Cutting planes from counting electrons and coupling spins: 7 electrons in 6 orbitals of Ni(CN)₂⁻ with its Ni–C2 and Ni–C4 bonds stretched to 4.05 Å

Ni(CN)₂⁻, linear at the metal, with its Ni–C2 and Ni–C4 bonds stretched from 1.84 to 4.05 Å. It lies along z. Bond lengths in Å: C4–N5 1.17. We keep 7 electrons in 6 localized ROHF/def2-SVP orbitals of the doublet, and freeze the other 48. Filled in the mean field: 1 = sp(C2), 2 = sp(C4), 3 = πy(C4–N5). Half filled: 4 = dz²(Ni). Empty: 5 = πy*(C4–N5), 6 = s(Ni).

H = Σ h_pq E_pq + ½ Σ (pq|rs)(E_pq E_rs − δ_qr E_ps), where E_pq = a_p†a_q + b_p†b_q, and a and b annihilate up and down electrons. Our bounds are for this finite model, defined by these rounded integrals, with h_pq = h_qp, (pq|rs) = (qp|rs) = (rs|pq) and all others zero. All energies are in millihartree.
h11 = −1296, h22 = −1882, h33 = −1713, h44 = −1373, h55 = −1430, h66 = −1154, h12 = 4, h14 = −2, h16 = 18, h24 = 2, h26 = 93, h35 = −153, h46 = −12
(11|11) = 579, (11|22) = 76, (11|33) = 64, (11|44) = 152, (11|55) = 66, (11|66) = 158, (22|22) = 579, (22|33) = 369, (22|44) = 152, (22|55) = 444, (22|66) = 158, (33|33) = 521, (33|44) = 112, (33|55) = 513, (33|66) = 117, (44|44) = 993, (44|55) = 120, (44|66) = 369, (55|55) = 550, (55|66) = 126, (66|66) = 278
(16|16) = 11, (23|23) = 24, (25|25) = 55, (26|26) = 11, (35|35) = 145, (46|46) = 7, (56|56) = 1
(11|12) = −2, (11|14) = −3, (11|16) = −59, (11|26) = 6, (11|35) = 5, (11|46) = 3, (22|12) = −2, (22|16) = 6, (22|24) = −3, (22|26) = −59, (22|35) = 108, (22|46) = 3, (33|12) = −1, (33|16) = 4, (33|24) = −2, (33|26) = −35, (33|35) = −52, (33|46) = 1, (44|12) = 1, (44|14) = 5, (44|16) = 21, (44|24) = 5, (44|26) = 21, (44|35) = 14, (44|46) = 9, (55|12) = −2, (55|16) = 5, (55|24) = −2, (55|26) = −45, (55|35) = −9, (55|46) = 2, (66|12) = 1, (66|14) = 2, (66|16) = 12, (66|24) = 2, (66|26) = 12, (66|35) = 16, (66|46) = 1
(14|16) = 1, (14|46) = 1, (16|26) = 1, (16|35) = 1, (23|25) = 35, (23|36) = −3, (23|56) = −5, (24|26) = 1, (24|35) = −1, (24|46) = 1, (25|36) = −4, (25|45) = −1, (25|56) = −8, (26|35) = −14, (36|56) = 1

How far can a lower bound on the energy E of the lowest doublet be raised by linear inequalities that can be derived by hand, with no new matrix conditions? The variational 2-RDM (two-electron reduced density matrix) lower bound, or bootstrap, is a semidefinite program. Its unknowns are the one- and two-body moments (expectation values), and it minimizes ⟨H⟩ under conditions that the true state meets. The moments that it finds, the minimizer, need not be those of any state. They can be taken real, and averaged over spin rotations and the changes of orbitals' signs that leave H unchanged. For an open shell, averaging over rotations makes the program smaller but the bound weaker. We start with the sum rules ⟨N⟩ = 7, ⟨E_pq N⟩ = 7⟨E_pq⟩ and ⟨S²⟩ = ¾, and with ⟨O†O⟩ ≥ 0 for every O that removes two electrons (the P condition), adds two (Q) or moves one (G). At each step we try several further conditions, and keep the cheapest that gains at least three quarters as much as the best.

For orbital 1, say, α1 = a1†a1, β1 = b1†b1, α1′ = 1 − α1, n1 = E11, m1 = 2 − n1, q1 = n1 − 1, S1 is its spin, and z1, s1 and d1 project on zero, single and double occupation. A configuration lists the number of electrons in each orbital. The upper bound comes from a trial state, here the lowest doublet eigenvector, at −6683.482. Its main configurations, with their weights rounded down, are 222100 96.8%, 220120 2.5%, 202120 0.19%, 211111 0.16%, 212101 0.11%, 202102 0.02%. Numbers are computed in floating point unless they are called proved. Proved bounds are rounded outwards. Unproved energies and gains can be off by 1 in their last digit, as we round them so that they add up. Working uses the printed numbers, an expectation value given without working uses the unrounded moments, and a 0 may be a small number rounded.

Step 1. P, Q and G give −6687.315, which leaves a gap of 3.833. We show a few of the moments, rounded, in units of 10⁻⁴. We mostly pick ones that differ a lot from the trial state's, or that a test below depends on.
moment | meaning | trial state | minimizer
m2 | holes in sp(C4) | 72 | 355
n6 | electrons in s(Ni) | 39 | 462
m2n5 | holes in sp(C4) times electrons in πy*(C4–N5) | 95 | 442
m3n5 | holes in πy(C4–N5) times electrons in πy*(C4–N5) | 1056 | 1249
m3q4 | holes in πy(C4–N5) times excess electrons in dz²(Ni) | 0 | −138
q4n6 | excess electrons in dz²(Ni) times electrons in s(Ni) | 0 | −142
E53 | an electron from πy(C4–N5) to πy*(C4–N5) | 188 | 171
Against the trial state, the minimizer changes the terms of H that move no electrons by +6.49. Among the others, it saves most on moving an electron from πy(C4–N5) to πy*(C4–N5) (−3.10), then a pair from sp(C4) to πy*(C4–N5) (−2.97), then two electrons from sp(C4) and πy(C4–N5) to πy*(C4–N5) and s(Ni) (−2.29).

To find the numbered tests, we scan thousands of simple inequalities at the minimizer, and pick a few that it breaks, favouring short ones with a large estimated gain. For contrast, we sometimes add one that it meets.

(1) X = α2′ + α3′ + β3′ − α5 − β5 takes integer values, so X(X − 1) ≥ 0.
⟨½X(X − 1)⟩ = ⟨α5 + β5 + α2′α3′ + α2′β3′ − α2′α5 − α2′β5 + α3′β3′ − α3′α5 − β3′α5 − α3′β5 − β3′β5 + α5β5⟩ = 319 + 319 + 40 + 93 − 106 − 115 + 290 − 317 − 307 − 307 − 317 + 316 = −92, which is impossible. The trial state gives 19.1. Mixing in 92/111.1 ≈ 83% of the trial state would repair it, so alone it can close at most that much of the gap.

(2) An orbital that is empty or doubly occupied acts as a spin ½ (Anderson's pseudospin), which adding a pair flips. W = ¼[(n3 − 1)(n4 − 1) − (E34² + E43²)] is a product of the pseudospins of πy(C4–N5) and dz²(Ni). It is ¼ or −¾ if neither is singly occupied, and otherwise 0. So W ≤ ¼(1 − s4).
⟨¼(1 − s4) − W⟩ = ⟨¼ − ¼ q4 − ¼ s4 + ¼ m3q4 + ½ E43²⟩ = 2500 − ¼(19) − ¼(9953) + ¼(−138) + ½(−15) = −35, which is impossible. The trial state gives 0.

(3) X = 2 q4 + n6 takes integer values, so X² ≥ X.
⟨X⟩ = ⟨2 q4 + n6⟩ = 2(19) + 462 = 500
⟨X²⟩ = ⟨4 + n6 − 4 s4 + 2 d6 + 4 q4n6⟩ = 40000 + 462 − 4(9953) + 2(25) + 4(−142) = 132
⟨½X(X − 1)⟩ = ½(132) − ½(500) = −184, which is impossible. The trial state gives 4.6.

A triangle inequality says that the probabilities of an occupation pattern on three spin orbitals and of its opposite have a nonnegative sum.
A condition's cost is its number of Lagrange multipliers: one for an equation or inequality, and r(r + 1)/2 for each spin block with r rows, which makes 2034 for P, Q and G. Its gain is the rise in the bound when we add it and solve again.
condition | cost | gain
(1) alone | 1 | 1.535
(2) alone | 1 | 0.035
(3) alone | 1 | 1.147
(2) for every choice of orbitals | 30 | 0.100
(3) for every choice of orbitals | 30 | 1.147
(1) for every choice of orbitals | 60 | 1.780
all triangle inequalities | 440 | 2.385
We keep all triangle inequalities, and the gap falls to 1.448.

Step 2. The unit is now 10⁻⁵.
moment | meaning | trial state | minimizer
d5 | πy*(C4–N5) doubly occupied | 2786 | 2915
n6 | electrons in s(Ni) | 388 | 1842
m2n5 | holes in sp(C4) times electrons in πy*(C4–N5) | 946 | 2479
S2·S6 | spin correlation of sp(C4) and s(Ni) | −155 | −777
E52² | a pair from sp(C4) to πy*(C4–N5) | −8611 | −10955

(4) The spin of sp(C4) can couple to πy*(C4–N5) only while that holds one electron, and S2·S5 is −¾ in a singlet and ¼ in a triplet. So S2·S5 ≤ ¼ s5.
⟨¼ s5 − S2·S5⟩ = ¼(269) − 96 = −28.75, which is impossible. The trial state gives 7. So alone it can close at most 28.75/35.75 ≈ 80% of the gap.

(5) X = m2 + m3 − n5, or 4 less the electrons in sp(C4), πy(C4–N5) and πy*(C4–N5), takes integer values, so X² ≥ X.
⟨X⟩ = ⟨m2 + m3 − n5⟩ = 1968 + 5755 − 6099 = 1624
⟨X²⟩ = ⟨m2 + m3 + n5 + 2 z2 + 2 z3 + 2 d5 + 2 m2m3 − 2 m2n5 − 2 m3n5⟩ = 1968 + 5755 + 6099 + 2(372) + 2(2618) + 2(2915) + 2(1655) − 2(2479) − 2(11247) = 1490
⟨½X(X − 1)⟩ = ½(1490) − ½(1624) = −67, which is impossible. The trial state gives 26.7. So alone it can close at most 67/93.7 ≈ 72% of the gap.

condition | cost | gain
(4) alone | 1 | 0.017
(5) alone | 1 | 0.020
(1) alone | 1 | 0.016
(4) and (5) | 2 | 0.072
(5) for every choice of orbitals | 20 | 0.020
(4) for every choice of orbitals | 30 | 0.017
(1) for every choice of orbitals | 60 | 0.028
The last addition has cut the gain of (1) from 1.535 to 0.016. We keep (4) and (5), and the gap falls to 1.376.

Step 3.
moment | meaning | trial state | minimizer
n6 | electrons in s(Ni) | 388 | 1863
m1n6 | holes in sp(C2) times electrons in s(Ni) | 84 | 132
m2n6 | holes in sp(C4) times electrons in s(Ni) | 395 | 2298
S2·S6 | spin correlation of sp(C4) and s(Ni) | −155 | −751
E52² | a pair from sp(C4) to πy*(C4–N5) | −8611 | −10935

(6) Let T = S1 + S5 + S6, the spin of sp(C2), πy*(C4–N5) and s(Ni), and X = s6 − s1 − s5. If just 6 is singly occupied, X = 1 and a spin is left over, so T² ≥ ¾. Otherwise X ≤ 0. So T² ≥ ¾X.
⟨T² − ¾X⟩ = ⟨(3/2) s1 + (3/2) s5 + 2 S1·S5 + 2 S1·S6 + 2 S5·S6⟩ = (3/2)(29) + (3/2)(206) + 2(0) + 2(−9) + 2(−155) = 24.5, so it holds. The trial state gives 113.

(7) X = α6 + β6 − β1′ − β2′ takes integer values, so X(X − 1) ≥ 0.
⟨½X(X − 1)⟩ = ⟨β1′ + β2′ + β1′β2′ − β1′α6 − β1′β6 − β2′α6 − β2′β6 + α6β6⟩ = 36 + 978 + 6 − 30 − 36 − 324 − 825 + 171 = −24, which is impossible. The trial state gives 191. So alone it can close at most 24/215 ≈ 11% of the gap.

(8) Let F be the part of H on sp(C4), πy(C4–N5) and πy*(C4–N5), with the mean field of electrons outside (2 in orbital 1, 1 in orbital 4), which makes h22 = −1578, h33 = −1473, h55 = −1178, h23 = 0, h25 = 0 and h35 = −129.
Diagonalizing it for each number of electrons and spin that can occur there, and rounding down to eighths, shows that F is at least: (0, 0) 0, (1, ½) −1578, (2, 0) −2658.5, (2, 1) −2715.125, (3, ½) −3350.25, (3, 3/2) −3127, (4, 0) −3600.25, (4, 1) −3313, (5, ½) −3038.25, (6, 0) −1952.
With X = n2 + n3 + n5 − 4 and T = S2 + S3 + S5, it follows that F ≥ L = −3600.25 − 20 X + 174 X² + 74 T². This is a subsystem constraint.
As plain numbers, the minimizer has ⟨F⟩ = −3597.014, ⟨X⟩ = −0.01659, ⟨X²⟩ = 0.01659 and ⟨T²⟩ = 0.01244, so ⟨F − L⟩ = −3597.014 + 3600.25 + 20(−0.01659) − 174(0.01659) − 74(0.01244) ≈ −0.903, which is impossible. The trial state gives 0.59. So alone it can close at most 0.903/1.493 ≈ 60% of the gap.

condition | cost | gain
(7) alone | 1 | 0.017
(8) alone | 1 | 0.119
(1) alone | 1 | 0.013
(7) and (8) | 2 | 0.124
(6) for every choice of orbitals | 60 | 0.000
(7) for every choice of orbitals | 60 | 0.017
(1) for every choice of orbitals | 60 | 0.013
We keep (8) alone, and the gap falls to 1.257.

In one more step we solve with 6 conditions, but the one that we would keep narrows the gap by under 1%. We stop without it.

Erdahl's T1 condition is ⟨O†O + OO†⟩ ≥ 0 for any sum O of products of three annihilators. The three-body terms cancel. T2 is like T1, but for products of a creator followed by two annihilators. T2′ extends T2 by letting each of its two squares add its own single annihilators, on any of the same orbitals, to O.
These three additions cost 443, and close 67% of the gap. Leaving out each addition in turn would lose 0.945, 0.094 and 0.119. For comparison, P, Q and G would leave 0.131 with all of T1 at a cost of 2695, or 0.015 with all of T2′ at a cost of 30201. On top of all of T2′, our inequalities would still gain 0.003, so it doesn't imply them all.

For the member of the multiplet with Sz = S, which S₊ annihilates, instead of the average over rotations, P, Q and G alone would cost 5772 and leave an energy gap of 2.557.

For the conditions that we kept, the Lagrange multipliers write H as a constant plus terms with nonnegative expectation values (a sum-of-squares certificate, too long to print). Rounding them and the trial state, checking in exact arithmetic and rounding the result outwards proves −6684.739 ≤ E ≤ −6683.481.
Evaluating the certificate in the trial state shows where the remaining gap is, rounded so as to add up: 0.177 in P, 0.157 in Q, 0.676 in G, 0.046 in all triangle inequalities, 0.042 in (4) and (5) and 0.159 in (8).